The best order of 5 unequal parallel dipoles in a linear harmonic trap

5 classical particles move on the x axis: 1 of kind A (moment q = 1, trap energy 0.5x²), 3 of kind B (moment q = 2, trap energy 0.5x²) and 1 of kind C (moment q = 9, trap energy 0.5x²). A pair at distance r adds qq′/r³. Find the order in the ground state, and enclose its energy E₀.

Bounds, including the cost of other orders, are rounded outwards (lower ones down, upper ones up), and the closest rival's energy down and its slack up. Percentages come from the printed bounds.

Clusters first. Write each trap energy as kx²/2. The k total 5, so Lagrange's identity bounds the trap energy below by Σ_pairs kk′r²/10, and each pair can be minimized alone.
pair | number | energy | best r | minimum
AB | 3 | (1/10)r² + 2/r³ | 1.974 | 0.6497
AC | 1 | (1/10)r² + 9/r³ | 2.667 | 1.1857
BB | 3 | (1/10)r² + 4/r³ | 2.268 | 0.8573
BC | 3 | (1/10)r² + 18/r³ | 3.064 | 1.5646
So E₀ ≥ 10.40. The sum of a triple's three such pair energies has the minimum (certified as below) BAB 2.633 (×3), BAC 3.836 (×3), BBB 3.396 (×1), BBC 4.856 (×3). Each pair lies in 3 triples, and dividing the total by 3 gives E₀ ≥ 12.45. The 5 clusters of 4, divided by 3, give 14.73.

In a fixed order each pair energy is convex in x′ − x, so it lies above its tangent at trial positions, a constant force 3qq′/r⁴. The particles then decouple. With G the net force on one from the others, minimizing kx²/2 − Gx gives E ≥ E_trial − Σ (kx − G)²/(2k) for that whole order. Take BBABC at −2.76, −1.29, −0.13, 1.04, 3.15. For each later particle, a row gives the distance, the pair energy and the force on that particle.
B₁ | 1.47, 1.2592, 2.56987 | 2.63, 0.1099, 0.12541 | 3.8, 0.0729, 0.05755 | 5.91, 0.0872, 0.04426
B₂ | 1.16, 1.2813, 3.31375 | 2.33, 0.3162, 0.40715 | 4.44, 0.2056, 0.13895
A₃ | 1.17, 1.2487, 3.2019 | 3.28, 0.255, 0.23328
B₄ | 2.11, 1.9161, 2.72436
particle | G | kx | slack
B₁ | −2.79709 | −2.76 | 0.000688
B₂ | −1.28998 | −1.29 | 2.00×10⁻¹⁰
A₃ | 0.00398 | −0.13 | 0.00898
B₄ | 0.94224 | 1.04 | 0.00478
C₅ | 3.14085 | 3.15 | 4.19×10⁻⁵
The rows' pair energies sum to 1.5292 + 1.8031 + 1.5037 + 1.9161, and the trap adds 10.1514. The minimum for BBABC is therefore in [16.889, 16.904].

trial for BBABC | lower | upper | gap/E₀
equal spacing 1.5 from −3, matched to the equilibrium | −75 | 20 | 562%
equilibrium rounded to 0.1 | 15.7 | 17.0 | 7.7%
equilibrium rounded to 0.01 | 16.889 | 16.904 | 0.089%
equilibrium rounded to 0.001 | 16.903147 | 16.903169 | 0.00013%
Measured from the final upper bound, the cluster bounds leave 38%, 26% and 13%.

The closest rival, BBBAC, taken at −2.83, −1.36, −0.01, 1.16, 3.03, has the unbalanced forces 0.001, 0.023, −0.022, 0.006, 0.001, so it can't go below its energy less its slack, 16.9803 − 0.0006 = 16.9797. Certifying all 10 orders (up to reflection) at their equilibria, in interval arithmetic, took 0.02 s.
rank | order | spacings | E, at least
1 | BBABC | 1.47, 1.16, 1.16, 2.11 | 16.903166
2 | BBBAC | 1.47, 1.35, 1.17, 1.87 | 16.9803
3 | BABBC | 1.28, 1.15, 1.35, 2.11 | 17.265
4 | ABBBC | 1.24, 1.34, 1.34, 2.10 | 18.28
5 | BBACB | 1.46, 1.17, 1.65, 2.01 | 19.96
6 | BABCB | 1.27, 1.14, 1.88, 2.00 | 20.58
7 | BACBB | 1.28, 1.62, 1.87, 1.45 | 21.21
8 | ACBBB | 1.70, 1.89, 1.33, 1.45 | 21.27
9 | ABBCB | 1.22, 1.33, 1.88, 1.99 | 21.70
10 | ABCBB | 1.21, 1.85, 1.86, 1.44 | 22.61
The first equilibrium's energy is at most 16.903167. So 16.903166 ≤ E₀ ≤ 16.903167, and the ground state is BBABC. Any inequivalent order costs at least 0.077 more, about 0.46% of E₀.